Effective mass along ∇x from the ground state's density, in a hexagonal lattice with plane group p6mm

In the infinite continuum, H = −∇² + (∇²√ρ)/√ρ has ground state √ρ, where

ρ = 1 + 0.25 C₁ + 0.3 C₂
C₁ = cos x + cos y + cos(x − y)
C₂ = cos 2x + cos 2y + cos(2x − 2y)

The coordinates are the phases of the reciprocal basis vectors, in which ∇² = ∂x² + ∂x∂y + ∂y². For small k along ∇x the lowest band is φ|k|². Bound φ = m/m*, which is also a mean-field condensate's superfluid fraction at this density.

Bounds are rounded outwards (lower ones down, upper ones up). Percentages come from the printed numbers.

For periodic u, the state √ρ exp(iκ(x + u)) has energy κ²J, where J = ⟨ρ|∇(x + u)|²⟩ is a mean over the cell. The best u is exact to order κ², so φ = min J. Subdivision and a term-by-term estimate prove 0.17 ≤ ρ ≤ 2.65, so φ ≥ 0.17. By Cauchy–Schwarz, any conserved current also gives a lower bound. A uniform one gives φ ≥ 1/⟨1/ρ⟩ ≥ 0.77. At fixed x, ρ averages to 1 + 0.25 cos x + 0.3 cos 2x, so the best u(x) gives the harmonic mean of that, φ ≤ 0.94.

Any u has a residual r = ∇·ρ∇(x + u), and correcting it would lower J by exactly ⟨r (−∇·ρ∇)⁻¹ r⟩. Replacing ρ there by its extremes puts the minimum between J − R/0.17 and J − R/2.65, where R = ⟨r (−∇²)⁻¹ r⟩. These 13 waves are needed, with −∇²f = tf:

wave | t | mean square
f₁ = sin x | 1 | 1/2
f₂ = sin y + sin(x − y) | 1 | 1
f₃ = sin 2x | 4 | 1/2
f₄ = sin 2y + sin(2x − 2y) | 4 | 1
f₅ = sin(2x − y) + sin(x + y) | 3 | 1
f₆ = sin(3x − y) + sin(2x + y) | 7 | 1
f₇ = sin(3x − 2y) + sin(x + 2y) | 7 | 1
f₈ = sin(2x − 3y) − sin(x − 3y) | 7 | 1
f₉ = sin 3x | 9 | 1/2
f₁₀ = sin 3y + sin(3x − 3y) | 9 | 1
f₁₁ = sin(4x − 2y) + sin(2x + 2y) | 12 | 1
f₁₂ = sin 4x | 16 | 1/2
f₁₃ = sin 4y + sin(4x − 4y) | 16 | 1

∇x·∇C₁ = −f₁ − 0.5 f₂ and ∇x·∇C₂ = −2 f₃ − f₄. So u = 0 has r = −0.25 f₁ − 0.125 f₂ − 0.6 f₃ − 0.3 f₄ and R = 0.25²×(1/2)/1 + 0.125²×1/1 + 0.6²×(1/2)/4 + 0.3²×1/4 ≈ 0.1144, giving 0.32 ≤ φ ≤ 0.96, which gains nothing from below. Next vary u in f₁, f₂, f₃ and f₄.

−∇·(C₁∇f₁) = (1/4) f₂ + f₃ + (3/4) f₅
−∇·(C₂∇f₁) = (1/2) f₁ + f₇ + (3/2) f₉
−∇·(C₁∇f₂) = (1/2) f₁ − (1/4) f₂ + f₄ + (3/4) f₅
−∇·(C₂∇f₂) = (1/2) f₂ + f₆ − f₈ + (3/2) f₁₀
−∇·(C₁∇f₃) = f₁ + (3/2) f₅ + (5/2) f₆ + 3 f₉
−∇·(C₂∇f₃) = f₄ + 3 f₁₁ + 4 f₁₂
−∇·(C₁∇f₄) = f₂ + (3/2) f₅ + (5/2) f₇ + (5/2) f₈ + 3 f₁₀
−∇·(C₂∇f₄) = 2 f₃ − f₄ + 3 f₁₁ + 4 f₁₃

With coefficients c₁, c₂, c₃ and c₄, J = 1 + 0.25 c₁ + 0.25 c₂ + 0.6 c₃ + 0.6 c₄ + 0.575 c₁² + 0.125 c₁c₂ + 0.25 c₁c₃ + 1.0875 c₂² + 0.5 c₂c₄ + 2 c₃² + 0.6 c₃c₄ + 3.7 c₄². Near its minimum, u = −0.18 f₁ − 0.09 f₂ − 0.13 f₃ − 0.06 f₄ has J ≈ 0.9083 and
r = 0.00075 f₁ − 0.000875 f₂ + 0.001 f₃ − 0.0165 f₄ + 0.121875 f₅ + 0.10825 f₆ + 0.0915 f₇ + 0.0105 f₈ + 0.1785 f₉ + 0.0855 f₁₀ + 0.171 f₁₁ + 0.156 f₁₂ + 0.072 f₁₃.
Then R ≈ 0.0140 (its largest parts being 35% from f₅, 17% from f₁₁ and 13% from f₉), so 0.825 ≤ φ ≤ 0.904. The best u has the symmetry of ∇x·∇ρ, and all such waves up to a cutoff give:

symmetrized waves in u | J ≤ | φ ≥ | φ ≤ | width/(1 − φ) | time
5 with t ≤ 4 | 0.903 | 0.851 | 0.900 | 46% | 0.6 ms
11 with t ≤ 12 | 0.897 | 0.882 | 0.896 | 13% | 0.4 ms
25 with t ≤ 27 | 0.8940 | 0.8917 | 0.8939 | 2.1% | 0.4 ms
57 with t ≤ 61 | 0.893494 | 0.893426 | 0.893489 | 0.059% | 0.7 ms
127 with t ≤ 133 | 0.89347430 | 0.89347353 | 0.89347425 | 0.00068% | 1 ms

So 1.11922643 ≤ m*/m ≤ 1.11922734. Second order in ρ − 1 gives 1 − 0.1144, which is provably too low, by about 7.4% of 1 − φ.

Changing the modulation gives:

ρ | second order | certified φ
1 + 0.125 C₁ + 0.15 C₂ | 0.971 | [0.973, 0.974]
1 − 0.125 C₁ − 0.15 C₂ | 0.971 | [0.964, 0.965]
1 + 0.3 C₂ | 0.933 | [0.933, 0.934]
1 + 0.25 C₁ | 0.953 | [0.953, 0.954]